The vorticity at which a superconducting disc nucleates in a non-uniform field

The linearized Ginzburg–Landau operator H = (−i∇ − A)² − 6r² acts on the continuum disc r < 1, with ∂ψ/∂r = 0 at r = 1. The field is B = 10 − 16r², plus a line of 0.25 flux quanta at the centre, where ψ vanishes, so A_φ = 0.25/r + 5r − 4r³. Which angular factor e^(imφ) has the lowest level E, and what is E?

Bounds are rounded outwards (lower ones down, upper ones up). Gaps come from the printed numbers.

The enclosed flux is Φ = 0.25 + 5r² − 4r⁴ quanta, and sector m has the potential (m − Φ)²/r² − 6r². Since 0.25 ≤ Φ ≤ 1.8125, any m < 0 or m > 2 has a higher potential everywhere than the nearer of those two, and can't be lowest. Put x = r² and write the radial function as r^|m − 0.25| f(x). For f > 0 obeying the boundary conditions, a sector's lowest level lies within the range of Hf/f (Barta). When its numerator and denominator are expanded in x^j(1 − x)^(n − j), with n the larger degree, Hf/f is a weighted mean of the ratios of their coefficients. Numerical solutions suggest separating the sectors at −1.7.

m = 1: Hf = [−8x f″ − 14f′ − (15 − 50x + 80x² − 32x³)f]/2, with f′(1) = −(3/8)f(1).
  f = 11 − 7x + 10x² − 8x³ + 2x⁴, f′ = −7 + 20x − 24x² + 8x³,
  Hf/f = (−67 + 215x − 660x² + 1228x³ − 1454x⁴ + 1060x⁵ − 416x⁶ + 64x⁷)/(22 − 14x + 20x² − 16x³ + 4x⁴).
The ratios are −67/22 ≈ −3.05, −254/140 ≈ −1.81, −777/398 ≈ −1.95, −1192/644 ≈ −1.85, −1187/630 ≈ −1.88, −716/368 ≈ −1.95, −225/118 ≈ −1.91, −30/16 ≈ −1.88, all below −1.7.

m = 0: Hf = [−8x f″ − 10f′ + (5 + 34x − 80x² + 32x³)f]/2, with f′(1) = −(1/8)f(1).
  f = 6 + 5x − 3x², f′ = 5 − 6x,
  Hf/f = (−20 + 337x − 325x² − 310x³ + 400x⁴ − 96x⁵)/(12 + 10x − 6x²).
The ratios are −20/12 ≈ −1.67, 237/70 ≈ 3.39, 823/154 ≈ 5.34, 537/162 ≈ 3.31, 53/82 ≈ 0.65, −14/16 ≈ −0.88, all above −1.7.

m = 2: Hf = [−8x f″ − 22f′ − (35 − 66x + 80x² − 32x³)f]/2, with f′(1) = −(7/8)f(1).
  f = 44 − 64x + 79x² − 74x³ + 43x⁴ − 14x⁵ + 2x⁶, f′ = −64 + 158x − 222x² + 172x³ − 70x⁴ + 12x⁵,
  Hf/f = (−132 + 404x − 2073x² + 6420x³ − 10977x⁴ + 11032x⁵ − 6802x⁶ + 2628x⁷ − 608x⁸ + 64x⁹)/(88 − 128x + 158x² − 148x³ + 86x⁴ − 28x⁵ + 4x⁶).
The ratios are −132/88 ≈ −1.50, −784/664 ≈ −1.18, −3593/2302 ≈ −1.56, −7867/4766 ≈ −1.65, −9998/6436 ≈ −1.55, −8460/5840 ≈ −1.45, −5063/3546 ≈ −1.43, −2029/1386 ≈ −1.46, −462/316 ≈ −1.46, −44/32 ≈ −1.38, all above −1.7.

So the ground state has m = 1. Polynomials fitted to flatten Hf/f about the numerical energies, checked exactly, for it and for m = 2, which lies about 0.493 higher:
degree | E ≥ | E ≤ | m = 2 level ≥ | ≤ | E's gap/splitting | seconds
3 | −2.9 | −1.2 | −3.3 | 0.0 | 3.4 | 0.01
4 | −2.07 | −1.86 | −1.85 | −1.14 | 0.43 | 0.009
6 | −1.966 | −1.949 | −1.480 | −1.449 | 0.034 | 0.01
8 | −1.95781 | −1.95751 | −1.46474 | −1.46395 | 6.1e-4 | 0.02
11 | −1.95765864 | −1.95765778 | −1.4643421 | −1.4643399 | 1.7e-6 | 0.04

The candidate sectors' lowest levels are about 1.729 (m = 0), −1.9577 (m = 1) and −1.4643 (m = 2).

The lowest sector as B is scaled, with the flux line fixed:
factor | m | lower | upper
0.3 | 1 | −2.1952 | −2.1951
0.55 | 1 | −2.4677 | −2.4676
0.85 | 1 | −2.2704 | −2.2703
1 | 1 | −1.9577 | −1.9576
1.1 | 1 | −1.6704 | −1.6703
So E is lower at factor 0.55 than at 0.3, although the field is stronger.